Onsager's bound for 32 ions in an anisotropic harmonic trap

32 classical point ions move in three dimensions: 20 of kind A (charge q = 1) and 12 of kind B (charge q = 13). A pair at distance r has the energy qq′/r, and the trap gives each particle q(x² + y² + 2z²)/2. Enclose the lowest energy E₀.

Bounds are rounded outwards (lower ones down, upper ones up), and the balanced spring constants down. Gaps come from the printed bounds.

Onsager's idea is to smear each charge over a ball of radius a. By Newton's theorem that can only lower the repulsions, and it adds the self-energy 3q²/(5a). The result is a charged fluid, whose energy is convex in its density, so it can't lie below the fluid's equilibrium.

The fluid. A uniform ellipsoid with charge Q = 176 cancels the trap if its semi-axes have the product 3Q/4 = 132 and its depolarizing factors are 1/4, 1/4 and 1/2. The semi-axes X, Y, Z = 6.21115, 6.21115, 3.42161 balance spring constants of 0.99999, 0.99999, 1.99999, just below the true ones, which keeps the bound valid. Its energy is 0.9Q² R_F(X², Y², Z²) = 27878.4 × 0.19047624 ≈ 5310.173, with Carlson's elliptic integral.

Smearing also raises a particle's trap energy by (2/5)qa². The two costs are least at a³ = (3/4)q, when the ball has the fluid's density, and then total 0.9q²/a. The table uses the unrounded a.
kind | a | cost each | cost in all
A | 0.9086 | 0.99058 | 19.812
B | 2.1363 | 71.19689 | 854.363
Subtracting 874.175 gives E₀ ≥ 4435.9.

The best of 300 numerical descents gives 4435.9 ≤ E₀ ≤ 4450.5. Smearing adds 145.7 to each of its second moments Σqx², which the table compares with the fluid's.
axis | fluid's edge | farthest particle | fluid's moment | crystal's | smeared crystal's
x | 6.21 | 4.37 | 1358 | 1229 | 1375
y | 6.21 | 4.37 | 1358 | 1229 | 1375
z | 3.42 | 2.35 | 412.1 | 254.4 | 400.1

Overlapping balls account for 18.1% of the gap (uncertified, from unrounded values): 8 AA pairs within 1.82, the closest at 1.63 (under 0.1%); 60 AB pairs within 3.04, the closest at 2.77 (0.2%) and 26 BB pairs within 4.27, the closest at 3.34 (17.9%). The rest is the smeared crystal's energy above the fluid's. Relative to the correlation energy, 859.7, by which the crystal undercuts the 5310.173 of the fluid, the gap is 1.7%. Other shapes, each at its best size, do no better:
smearing | lower bound | gap
hollow spheres | 4392.3 | 6.8%
Gaussian clouds | 4406.3 | 5.1%
balls of one radius, 2.059 | 4414.9 | 4.1%

By the virial theorem the trap holds a third of E₀, so in any ground state its energy is between 1478.6 and 1483.5.